Moment hierarchy for the transverse-field Ising ferromagnet on the bond-decorated kagome lattice, h = 1.2

Spins 1/2 with Pauli matrices X, Y, Z sit on the infinite kagome lattice with an extra site on every bond. Its 2D cell has nine sites (A1 to A3, B1 to B6), and B2(0,−1) is B2 shifted by (0,−1) cells. Each cell's twelve bonds are equivalent, with J = −1: A1–B1, A1–B2, A1–B4, A1–B5, A2–B1, A2–B2(0,−1), A2–B3, A2–B6(−1,0), A3–B3, A3–B4, A3–B5(1,−1), A3–B6.
H = Σ J ZᵢZⱼ − h Σ Xᵢ counts each bond once, with h = 1.2. Bound the ground-state energy per site, e.

Bounds and proved ranges are rounded outwards (lower ends down, upper ends up), and a tiny safety margin can shift even round values. Gaps and percentages come from the printed numbers.

Let z be the mean of ⟨ZZ⟩ over the bonds and x(A), x(B) those of ⟨X⟩ over each letter's sites. Then e = −(4/3)z − 0.4 x(A) − 0.8 x(B). Squares give a first bound. Products are symmetrized, so that anticommuting strings cancel, and a string outside H is bounded by ±1.
Call A1 site 0 and B1, B2, B4, B5 sites 1 to 4, with T₁ = Z₀Z₁+Z₀Z₂+Z₀Z₃+Z₀Z₄ and T₂ = X₀. For V = −1.49 + 0.28 T₁ + T₂,
  0 ≤ V² = 2.2201 − 0.8344 T₁ − 2.98 T₂ + 0.0784 T₁² + 0.56 T₁T₂ + T₂².
On average T₁ = 4z, T₂ = x(A), T₁² ≤ 16, T₁T₂ = 0 and T₂² = 1, so −3.3376 z − 2.98 x(A) ≥ −4.4745.
Call B1 site 0 and A1, A2 sites 1 to 2, with T₁ = Z₀Z₁+Z₀Z₂ and T₂ = X₀. For V = −1.49 + 0.56 T₁ + T₂,
  0 ≤ V² = 2.2201 − 1.6688 T₁ − 2.98 T₂ + 0.3136 T₁² + 1.12 T₁T₂ + T₂².
On average T₁ = 2z, T₂ = x(B), T₁² ≤ 4, T₁T₂ = 0 and T₂² = 1, so −3.3376 z − 2.98 x(B) ≥ −4.4745.
Multiplying by 0.1342 and 0.2653 and adding gives e ≥ −1.78757 + R, with the remainder R = 0.00004 z − 0.00009 x(A) − 0.00941 x(B) (rounded away from zero). Since z ≥ −1, x(A) ≤ 1 and x(B) ≤ 1, R ≥ −0.00954. So e ≥ −1.7972.

Any state bounds e from above. These repeat a unit along the given cell vectors, perhaps with commuting or disjoint gates on top, so that interval arithmetic can evaluate them on the infinite lattice.
optimized unit | repeated by | e ≤
nine unentangled spins | (1,0) (0,1) | −1.6233
nine spins with 12 commuting gates exp(−iθSᶻSᶻ), one a bond, in local axes | (1,0) (0,1) | −1.6291
one 16-site and one 11-site cluster | (1,0) (1,−3) | −1.6281
one 16-site and one 11-site cluster joined by six 4-site and one 3-site gate | (1,1) (1,−2) | −1.6298

The matrix ⟨P†Q⟩ over any list of operators is positive semidefinite in every state. A ground state averaged over symmetries keeps its energy, so entries can be equated under translations and 12 point operations, and many vanish or coincide by spin symmetries and time reversal. Optimizing over the remaining entries, or moments, is a semidefinite program, whose dual certificate is verified in interval arithmetic. Lists are centred on A1 and B1, with 1 included, and reach is the sum of an operator's sites' distances from the centre, in bonds. For example, with A1, B1, B2, B4 as sites 0 to 3, the matrix's real part includes
P \ Q | Z₀ | Z₁ | Z₂ | Z₃ | iY₀
Z₀ | 1 | z | z | z | x(A)
Z₁ | z | 1 | ⟨Z₁Z₂⟩ | ⟨Z₁Z₃⟩ | 0
Z₂ | z | ⟨Z₁Z₂⟩ | 1 | ⟨Z₂Z₃⟩ | 0
Z₃ | z | ⟨Z₁Z₃⟩ | ⟨Z₂Z₃⟩ | 1 | 0
iY₀ | x(A) | 0 | 0 | 0 | 1

rung | operators added (how many at each centre) | moments | e ≥ | relative gap to −1.6298 | uncertified z, x(A), x(B) | seconds
1 | X, Y, Z to reach 1 (15+9); H's own bond strings to reach 1 (4+2) | 21 | −1.6993 | 4.3% | 0.75, 0.49, 0.62 | <0.1
2 | X, Y, Z to reach 3 (57+42); H's own bond strings to reach 5 (20+14) | 176 | −1.6599 | 1.8% | 0.77, 0.43, 0.58 | <0.1
3 | other Pauli strings on bonds to reach 1 (32+16) | 316 | −1.6384 | 0.53% | 0.76, 0.40, 0.58 | 0.1
4 | products of spins two steps apart to reach 2 (90+63) | 777 | −1.6344 | 0.28% | 0.77, 0.39, 0.57 | 0.5
5 | three-spin products to reach 2 (162+27) | 1309 | −1.6332 | 0.21% | 0.77, 0.39, 0.57 | 2
6 | X, Y, Z to reach 4 (81+78); H's own bond strings to reach 9 (52+38); other Pauli strings on bonds to reach 3 (64+64); three-spin products to reach 3 (270+189) | 4261 | −1.6316 | 0.11% | 0.77, 0.38, 0.56 | 18
Three-spin products live on connected triples.

Starting from rung 5's −1.6332, each group of operators is either dropped or extended by one shell, and the extensions' gains were used to choose rung 6:
operators | e ≥ if dropped | next reach (how many) | moments | e ≥ if extended
X, Y, Z | −1.6356 | 4 (81+78) | 2020 | −1.6326
H's own bond strings | −1.6337 | 7 (28+28) | 1605 | −1.6331
other Pauli strings on bonds | −1.6335 | 3 (64+64) | 1723 | −1.6328
products of spins two steps apart | −1.6348 | not run | – | –
three-spin products | −1.6344 | 3 (270+189) | 2288 | −1.6323
Dropping X, Y, Z costs most, 0.0024 or 71% of that rung's gap. Of the extensions that were run, that of three-spin products gains most, 0.0009 or 26% of that rung's gap. Adding other Pauli strings on bonds gained 0.0215 at first, but only 0.0003 of that is lost by dropping them now.

Rung 6 raises the −1.7972 worked out above to −1.6316, with a separate certificate that isn't printed. So −1.6316 ≤ e ≤ −1.6298. Quantum Monte Carlo on 900 sites at temperature 1/10 gives an uncertified −1.6299 ± 0.0004. Minimizing and maximizing a mean under rung 5 and e ≤ −1.6298 bounds it too.
symmetry-averaged mean | rung 6, uncertified | best trial state | proved range
z | 0.773 | 0.779 | 0.716 to 0.816
x(A) | 0.378 | 0.368 | 0.307 to 0.462
x(B) | 0.562 | 0.556 | 0.505 to 0.627
ZZ on A1–A2 (2 steps) | 0.845 | not run | 0.766 to 0.901
ZZ on A1–B3 (3 steps) | 0.756 | not run | 0.682 to 0.808
ZZ on A1–B6 (3 steps) | 0.756 | not run | 0.682 to 0.809
ZZ on A1–A2(1,0) (4 steps) | 0.844 | not run | not run
ZZ on A1–A1(0,1) (4 steps) | 0.844 | not run | not run

At other values of h, rung 5 and a state with commuting gates, its repeating unit and angles chosen afresh for each row, give these bounds, beside the rung's uncertified means:
h | e ≥ | e ≤ | relative gap | z | x(A) | x(B) | ZZ on A1–A2
0.45 | −1.3755 | −1.3753 | 0.015% | 0.97 | 0.12 | 0.22 | 0.99
0.7 | −1.4350 | −1.4347 | 0.021% | 0.92 | 0.19 | 0.34 | 0.96
0.95 | −1.5206 | −1.5193 | 0.086% | 0.86 | 0.28 | 0.45 | 0.92
1.45 | −1.7743 | −1.7643 | 0.57% | 0.65 | 0.51 | 0.68 | 0.71
1.7 | −1.9449 | −1.9261 | 0.98% | 0.51 | 0.65 | 0.79 | 0.53
2.2 | −2.3633 | −2.3459 | 0.74% | 0.28 | 0.86 | 0.92 | 0.18